Anticommutators of three-fermion operators for the Hubbard model on an infinite decorated chain of three sites per cell

The number of electrons is free. h is the hopping below for each spin, plus U(n↑ − ½)(n↓ − ½) on each site of one cell. H is the sum of h over all shifts of the site numbers by multiples of 3. Enclose the ground-state energy per cell, e₀, for
  (a) the hopping (−c₁†c₂ − 2c₁†c₄ − 4c₂†c₃ − c₂†c₆ − c₃†c₅ − 4c₃†c₆ + h.c.), with U = 8, 24, 8 site by site
  (b) the hopping (−4c₁†c₂ − 2c₁†c₄ − 2c₂†c₃ − 2c₂†c₆ − c₃†c₅ − 2c₃†c₆ + h.c.), with U = 24, 8, 8 site by site
  (c) the hopping (−2c₁†c₂ − 2c₁†c₄ − 4c₂†c₃ − c₂†c₆ − 2c₃†c₅ − 2c₃†c₆ + h.c.), with U = 32, 16, 16 site by site
  (d) the hopping (−4c₁†c₂ − c₁†c₄ − 4c₂†c₃ − 2c₂†c₆ − 2c₃†c₅ − 4c₃†c₆ + h.c.), with U = 16

Bounds are rounded outwards (lower ones down, upper ones up). Percentages come from the rounded numbers as printed.

(a) For the annihilator χ of one site and spin, let ζ = 2n − 1 for the opposite spin there. Let η be (U/8)ζχ plus each neighbour's annihilator times a share of that bond's hopping. Then η†η + ηη† is the number r², the sum of the squared coefficients. With A = rχ + η and B = rχ − η, A†A + BB† = 2r(r + K), where K is the site's shares of the bonds plus half its interaction. So K ≥ −r. Take, for one translate of each site,
  at c₄, η = ζc₄ − c₁ − (1/2)c₅ − c₇, r² = 1 + 1 + 1/4 + 1 = 13/4
  at c₅, η = 3ζc₅ − (1/2)c₃ − (1/2)c₄ − 2c₆ − (1/2)c₉, r² = 9 + 1/4 + 1/4 + 4 + 1/4 = 55/4
  at c₆, η = ζc₆ − (1/2)c₂ − 2c₃ − 2c₅ − (1/2)c₈ − 2c₉, r² = 1 + 1/4 + 4 + 4 + 1/4 + 4 = 27/2
Each bond's two shares add up to its hopping, so H is the sum of the K over sites and spins, and e₀ ≥ −2(√13/2 + √55/2 + 3√6/2) = −3√6 − √13 − √55 ≥ −18.3703.

For an upper bound, use a product of dimers, between which hopping has mean 0. A dimer with hopping t and repulsions U and U′ has the ground-state energy −√(4t² + (U + U′)²/16), and a lone electron has −U/4. Take the dimers 2–3, 4–7 and 5–6, repeated every six sites. Averaging over two cells, e₀ ≤ (−√(64 + 64) − √(16 + 16) − √(64 + 64))/2 = −10√2 ≤ −14.1421.

Hence −18.3703 ≤ e₀ ≤ −14.1421, a gap of 102% of the trial energy's depth below the level of separate atoms (at −10).

(b) Take, for one translate of each site,
  at c₄, η = 3ζc₄ − c₁ − (5/2)c₅ − c₇, r² = 9 + 1 + 25/4 + 1 = 69/4
  at c₅, η = ζc₅ − (1/2)c₃ − (3/2)c₄ − c₆ − c₉, r² = 1 + 1/4 + 9/4 + 1 + 1 = 11/2
  at c₆, η = ζc₆ − c₂ − c₃ − c₅ − (1/2)c₈ − c₉, r² = 1 + 1 + 1 + 1 + 1/4 + 1 = 21/4
So e₀ ≥ −2(√69/2 + √22/2 + √21/2) = −√21 − √22 − √69 ≥ −17.5797.

Take the dimers 1–2, 4–5 and 6–9, repeated every six sites. Averaging over two cells, e₀ ≤ (−√(64 + 64) − √(64 + 64) − √(16 + 16))/2 = −10√2 ≤ −14.1421.

Hence −17.5797 ≤ e₀ ≤ −14.1421, a gap of 83% of the trial energy's depth below the level of separate atoms (at −10).

(c) Take, for one translate of each site,
  at c₄, η = 4ζc₄ − c₁ − c₅ − c₇, r² = 16 + 1 + 1 + 1 = 19
  at c₅, η = 2ζc₅ − c₃ − c₄ − 2c₆ − (1/2)c₉, r² = 4 + 1 + 1 + 4 + 1/4 = 41/4
  at c₆, η = 2ζc₆ − (1/2)c₂ − c₃ − 2c₅ − c₈ − c₉, r² = 4 + 1/4 + 1 + 4 + 1 + 1 = 45/4
So e₀ ≥ −2(√19 + √41/2 + 3√5/2) = −3√5 − 2√19 − √41 ≥ −21.8292.

Take the dimers 2–3, 4–7 and 5–6, repeated every six sites. Averaging over two cells, e₀ ≤ (−√(64 + 64) − √(16 + 256) − √(64 + 64))/2 = −8√2 − 2√17 ≤ −19.5599.

Hence −21.8292 ≤ e₀ ≤ −19.5599, a gap of 64% of the trial energy's depth below the level of separate atoms (at −16).

(d) Take, for one translate of each site,
  at c₄, η = 2ζc₄ − (1/2)c₁ − (3/2)c₅ − (1/2)c₇, r² = 4 + 1/4 + 9/4 + 1/4 = 27/4
  at c₅, η = 2ζc₅ − c₃ − (5/2)c₄ − 2c₆ − c₉, r² = 4 + 1 + 25/4 + 4 + 1 = 65/4
  at c₆, η = 2ζc₆ − c₂ − 2c₃ − 2c₅ − c₈ − 2c₉, r² = 4 + 1 + 4 + 4 + 1 + 4 = 18
So e₀ ≥ −2(3√3/2 + √65/2 + 3√2) = −6√2 − 3√3 − √65 ≥ −21.7437.

Take the dimers 1–2, 4–5 and 6–9, repeated every six sites. Averaging over two cells, e₀ ≤ (−√(64 + 64) − √(64 + 64) − √(64 + 64))/2 = −12√2 ≤ −16.9705.

Hence −21.7437 ≤ e₀ ≤ −16.9705, a gap of 96% of the trial energy's depth below the level of separate atoms (at −12).